A moment bootstrap for the spinless t–V model on the honeycomb lattice at n = 1/2

Spinless fermions move on an infinite two-dimensional lattice with sites A and B in each cell. Each cell's bonds, with the far end's cell offset in brackets, are A–B, B–A(1,0), B–A(0,1). Each site has three bonds.

  H = Σ_bonds [−t T_ij + V q_i q_j],

with T_ij = c†_i c_j + h.c. and q_i = n_i − ½. Here t = 1 and V = 2. There are n = 1/2 fermions per site, or 1 per cell, and e is the ground-state energy per site. Which families of operators raise the lower bound on e most?

Bounds on e are rounded outwards (lower ones down, upper ones up), and a tiny safety margin can shift even round values. Gaps and percentages come from the rounded bounds.

For any operators O_a, the matrix ⟨O_a† O_b⟩ is positive semidefinite. The expectation values (moments) of a ground state averaged over the symmetries of H, particle–hole included, obey this. So the least energy of all symmetric moments that do, and that have the given density, is a lower bound, which a sum of squares certifies. Sites are named by position, so B10 is site B of cell (1,0). The equation of motion
  [c(A11), H] = −[c(B01) + c(B10) + c(B11)] + 2 [q(B01) + q(B10) + q(B11)] c(A11)
suggests which O to try.

Positive density matrices on single bonds, kept throughout, give e ≥ −2.2501. At that optimum the amplitudes g = ⟨c†_i c_j⟩ around a site have Σg² = 3 × 0.500² ≈ 0.750, above Pauli's limit ⟨n⟩(1 − ⟨n⟩) = 0.500 × 0.500 ≈ 0.250. Operators are taken from windows: those of radius 0 to 5, counted in bonds, around the sites A00 B00 A01 hold 3, 8, 17, 28, 43 and 60 sites. Taking as O every c_i and c†_i in the largest window gives −1.5394. With windows of radius 0, 1, 2, 3 and 5 this bound is −1.8107, −1.5704, −1.5518, −1.5442 and −1.5394.

Upper bounds come from trial states. Uncorrelated sites, filled at random, have energy 0. A Hartree–Fock state (densities that differ by up to 0.72 on equivalent sites) gives e ≤ −1.0757. Separate strips holding 11/12 of the bonds, in matrix-product states of bond dimension 50, give e ≤ −1.0513. A gap is the distance from a lower bound to −1.0757, relative to the energy 1.0757 gained over the uncorrelated sites.

Each round now tries every remaining family and keeps the best. One-site operators fill the window of radius 5, and the others that of radius 4, which has 54 bonds. Here a pair i, j is a bond; a triple i, j, k is any three connected sites. Adjoints are included. The 7-site ρ is the density matrix of the sites A00 B00 A01 B01 A10 B10 A11. A ground state also has ⟨[H, O]⟩ = 0, which is tried for number-conserving O of low degree whose equation needs no new moments. Each entry is the rise of the rounded lower bound, in percent of the distance 0.4637 from −1.5394 to the upper bound, and 0 stands for anything under 0.05.
family | new moments at first | round 1 | round 2 | round 3
{n_i, c†_i c_j} | 112 | 70.3 | 1.7 | 1.9
c_i c_j | 39 | 0 | 0 | 0
q_i c_j | 116 | 85.6 | kept | kept
q_i q_j | 39 | 0 | 0 | 0
c_i c_j c_k | 64 | 0 | 0 | 0.1
7-site ρ | 360 | 80.9 | 2.1 | kept
⟨[H, O]⟩ = 0 | 0 | no equations | 0 | 0.1
Most of what 7-site ρ offered in round 1 is also supplied by q_i c_j. Most of what {n_i, c†_i c_j} offered in round 1 is also supplied by q_i c_j.

In the ladder each row adds to those above it. The last columns are some uncertified means at one optimum. Sums and limits use their unrounded values.
added | moments | largest matrix | seconds for this solve alone | lower bound | gap | T_ij | q_i q_j | Σg² | Pauli's limit
bonds only | 2 | 2 | <0.1 | −2.2501 | 109% | 1.000 | −0.250 | 0.750 | 0.250
c_i | 22 | 60 | <0.1 | −1.5394 | 43% | 0.526 | −0.250 | 0.208 | 0.250
q_i c_j | 138 | 168 | 0.4 | −1.1423 | 6.2% | 0.436 | −0.163 | 0.143 | 0.250
7-site ρ | 485 | 168 | 0.7 | −1.1325 | 5.3% | 0.438 | −0.158 | 0.144 | 0.250
{n_i, c†_i c_j} | 584 | 169 | 1 | −1.1235 | 4.4% | 0.442 | −0.153 | 0.147 | 0.250
all the others at once | 752 | 223 | 2 | −1.1227 | 4.4% | 0.443 | −0.153 | 0.147 | 0.250

From the bound −1.1235 after round 3, leaving out c_i costs 0.0291; q_i c_j costs 0.0277; 7-site ρ costs 0.0107; {n_i, c†_i c_j} costs 0.0090.

The gap 0.0470 of the best bound splits among the terms of H by the difference of their uncertified means:
term | coefficient per site | mean in the bound | in the best trial state | part of the gap
T_ij | −1.5 | 0.4428 | 0.3862 | 0.085
q_i q_j | 3 | −0.1528 | −0.1655 | −0.038

Result: −1.1227 ≤ e ≤ −1.0757, a gap of 4.4%.